3-state Potts model on the simple cubic lattice, with J₁ and J₂

The infinite simple cubic lattice consists of the integer points (x, y, z), with metric R² = x² + y² + z². Each site has one of 3 colours s, and H = Σ J δ(sᵢ, sⱼ), counting each pair once, with couplings labelled by symmetry class.

class | R² | example | pairs per site
1 | 1 | (0,0,0) to (1,0,0) | 3
2 | 2 | (0,0,0) to (1,1,0) | 6

Bound the ground-state energy per site, E₀, for (J₁, J₂) = (−4, 3), (1, 1) and (−3, 1).

With spatial averages P = ⟨δ(sᵢ, sⱼ)⟩, the energy per site is E = 3J₁P₁ + 6J₂P₂. An inequality that holds in every state of a small cluster can be averaged over all the cluster's symmetry images. That makes it a linear constraint on these moments in any configuration, periodic or not. Below, a, b, c, … are the values on a cluster's sites, in order, and brackets give the classes of their pairs. Each step adds a constraint that the last optimum violates, and minimizes E again. The steps were picked from a wider search, with the final certificate known.

For (−4, 3), E = −12P₁ + 18P₂. Term by term, E ≥ −12 at the moments (P₁, P₂) = (1, 0).
On the right triangle a (0,0,0), b (1,0,0), c (0,1,0) [ab, ac in class 1; bc in 2], weights −1, 1, 1 give ⟨Σ N²⟩ = 3 − 4P₁ + 2P₂ ≥ 1, or L₁ = 1 − 2P₁ + P₂ ≥ 0. Here N is the total weight of the sites of one colour, and 3 integers with a given sum have the least Σ N² when as equal as possible. It was −1 at the last optimum; now linear programming gives E ≥ −6 at (1/2, 0).
On the regular tetrahedron a (0,0,0), b (1,1,0), c (1,0,1), d (0,1,1) [all pairs in class 2], unit weights give ⟨Σ N²⟩ = 4 + 12P₂ ≥ 4+1+1, or L₂ = −1 + 6P₂ ≥ 0. It was −1; now E ≥ −4 at (7/12, 1/6).
On the tetrahedron a (0,0,0), b (1,0,0), c (0,1,0), d (0,0,1) [ab, ac, ad in 1; bc, bd, cd in 2], weights −1, 1, 1, 1 give ⟨Σ N²⟩ = 4 − 6P₁ + 6P₂ ≥ 1+1, or L₃ = 1 − 3P₁ + 3P₂ ≥ 0. It was −1/4; now E ≥ −3 at (1/2, 1/6).
The certificate is E + 3 = L₂ + 4L₃, in which no term is negative. From above, a search of periodic cells suggests colour 1 at (0,0,0); colour 2 at (0,0,1); otherwise colour 3, with periods (1,0,0), (0,2,0), (0,0,2) (4-site cell). Per cell 6 of 12 and 4 of 24 pairs are alike, which matches the optimum, so E₀ = −3.
Relative to the ordering energy (a uniformly random configuration’s energy minus this one’s), 2 + 3 = 5, the gap went 180%, 60%, 20%, 0, and dropping one constraint reopens it to 20% (L₂) or 20% (L₃). The simpler choice of colour 1 where z ≡ 0 mod 2; otherwise colour 2 (2-site cell) has moments (2/3, 1/3), so the certificate's nonzero term is L₂ = 1, and it lies 1 above the lower bound.

For (1, 1), E = 3P₁ + 6P₂. With L₁ to L₃, E ≥ 1 at (0, 1/6).
On the square a (0,0,0), b (1,0,0), c (0,1,0), d (1,1,0) [ab, ac, bd, cd in 1; ad, bc in 2], unit weights give ⟨Σ N²⟩ = 4 + 8P₁ + 4P₂ ≥ 4+1+1, or L₄ = −1 + 4P₁ + 2P₂ ≥ 0. It was −2/3; now E ≥ 3/2 at (1/6, 1/6).
The certificate is E − 3/2 = (3/4)L₂ + (3/4)L₄. Take colour 1 at (0,0,0); colour 2 at (0,0,1); otherwise colour 3, with periods (1,1,1), (1,−1,1), (−1,1,1) (4-site cell). Per cell 2 of 12 and 4 of 24 pairs are alike, which matches the optimum, so E₀ = 3/2.
Relative to the ordering energy, 3 − 3/2 = 3/2, the gap went 33%, 0, and dropping one constraint reopens it to 50% (L₂) or 33% (L₄). In this structure (0,1,0) and its periodic copies can each change at no cost, and no two share a term, so the residual entropy is at least (1/4) ln 3 per site.

For (−3, 1), E = −9P₁ + 6P₂. With L₁ to L₄, E ≥ −4 at (2/3, 1/3).
The certificate is E + 4 = 3L₁ + L₃. Take colour 1 where z ≡ 0 mod 2; otherwise colour 2 (2-site cell). Per cell 4 of 6 and 4 of 12 pairs are alike, which matches the optimum, so E₀ = −4.
Relative to the ordering energy, −1 + 4 = 3, dropping one constraint reopens the gap to 33% (L₁) or 8.3% (L₃). For general couplings the multipliers are −3J₁ − 6J₂ on L₁ and J₁ + 4J₂ on L₃. Varying J₂ alone, the proof holds for 3/4 ≤ J₂ ≤ 3/2. Below 3/4 the structure is beaten by colour 1 everywhere, with moments (1, 1). Above 3/2 it is beaten by colour 1 at (0,0,0); colour 2 at (0,0,1); otherwise colour 3, with periods (1,0,0), (0,2,0), (0,0,2) (4-site cell), with moments (1/2, 1/6).

The searches whose results were kept took 0.5 s.